The saturation field of the spin-1 Heisenberg dimerized J₁–J₂ chain with single-ion anisotropy

Each cell n ∈ ℤ has spins aₙ and bₙ of length 1 (ħ = 1), and

H = H₀ − h Sᶻ_total, with H₀ = Σₙ [−aₙ·bₙ + 0.25 bₙ·aₙ₊₁ + 0.5 (aₙ·aₙ₊₁ + bₙ·bₙ₊₁) − (aᶻₙ)² − (bᶻₙ)²].

Bracket h_sat, the least h at which the polarized state is a ground state.

Bounds are rounded outwards (lower ones down, upper ones up).

The polarized state has ⟨H₀⟩ = −3 × 1 + 0.25 × 1 + 2 × 0.5 × 1 = −1.75 per cell. A magnon (one spin lowered by a step) of momentum k costs an eigenvalue of h + T, where the Hermitian matrix T has

T_aa = 0.75 + cos k, T_bb = 0.75 + cos k, T_ab = −1 + 0.25 e^(−ik).

With u = cos k, det(h + T) = h² + 2uh + 1.5h + u² + 2u − 0.5. This is (h + 1)(h + 2.5) at k = 0 and (h + 1)(h − 1.5) at k = π. Over all k, the largest root in h occurs at k = π. Below it a magnon lowers the energy, so h_sat ≥ h₁ = 1.5, where det(h + T) = (u + 1)(u + 4).

For each spin let ν = s − Sᶻ and β = S⁺/√(2s). Then, summing the quadratic form over sites, H = const + β†(h + T)β + V, with

V = Σₙ [−ν(aₙ)ν(bₙ) + 0.25 ν(bₙ)ν(aₙ₊₁) + 0.5 [ν(aₙ)ν(aₙ₊₁) + ν(bₙ)ν(bₙ₊₁)] + (h − 1.25) ν(aₙ)(ν(aₙ) − 1)/2 + (h − 1.25) ν(bₙ)(ν(bₙ) − 1)/2].

At h = 1.5, with |A|² = A†A, β†(h + T)β = Σₙ [(1/2) |a⁺ₙ − b⁺ₙ|² + (1/8) |b⁺ₙ + a⁺ₙ₊₁|² + (1/4) |a⁺ₙ + a⁺ₙ₊₁|² + (1/4) |b⁺ₙ + b⁺ₙ₊₁|²]. Magnons attract through ν(aₙ)ν(bₙ), so h₁ might not suffice.

From above, H is the sum of the translates of

K = −a₂·b₂ + (1/8) (b₁·a₂ + b₂·a₃) + (1/2) (a₂·a₃ + b₁·b₂) − (1/2) [(aᶻ₂)² + (aᶻ₃)² + (bᶻ₁)² + (bᶻ₂)²] − h[(1/2) (aᶻ₂ + aᶻ₃ + bᶻ₁ + bᶻ₂)],

whose polarized state lies below all its states with 1, 2, 3 and 4 magnons beyond h ≈ 1.500, 1.547, 1.385 and 1.405 respectively (no larger number needs more than the highest of these), so h_sat ≤ 1.547. Adding to K the best terms that cancel between translates gives 1.50001.

So 1.5 ≤ h_sat ≤ 1.50001, which is within 0.00001 of h₁. The upper bound comes from K with the best terms added, by a separate certificate that is not printed.

With coupling g on (aᶻₙ)² + (bᶻₙ)², and 2, 3 and 4 magnons kept within spans of only 32, 16 and 10 sites, which can understate or hide their binding:

g | h₁ | reached at | from 2 to 4 magnons | best upper bound on b₁…a₄
−0.25 | 2.25 | k = π | not needed | 2.2501
−0.5 | 2 | k = π | not needed | 2.0001
−1.5 | 1 | k = π | 1.3216 (N = 4) | 1.3361
−2 | 0.5 | k = π | 1.3047 (N = 4) | 1.3124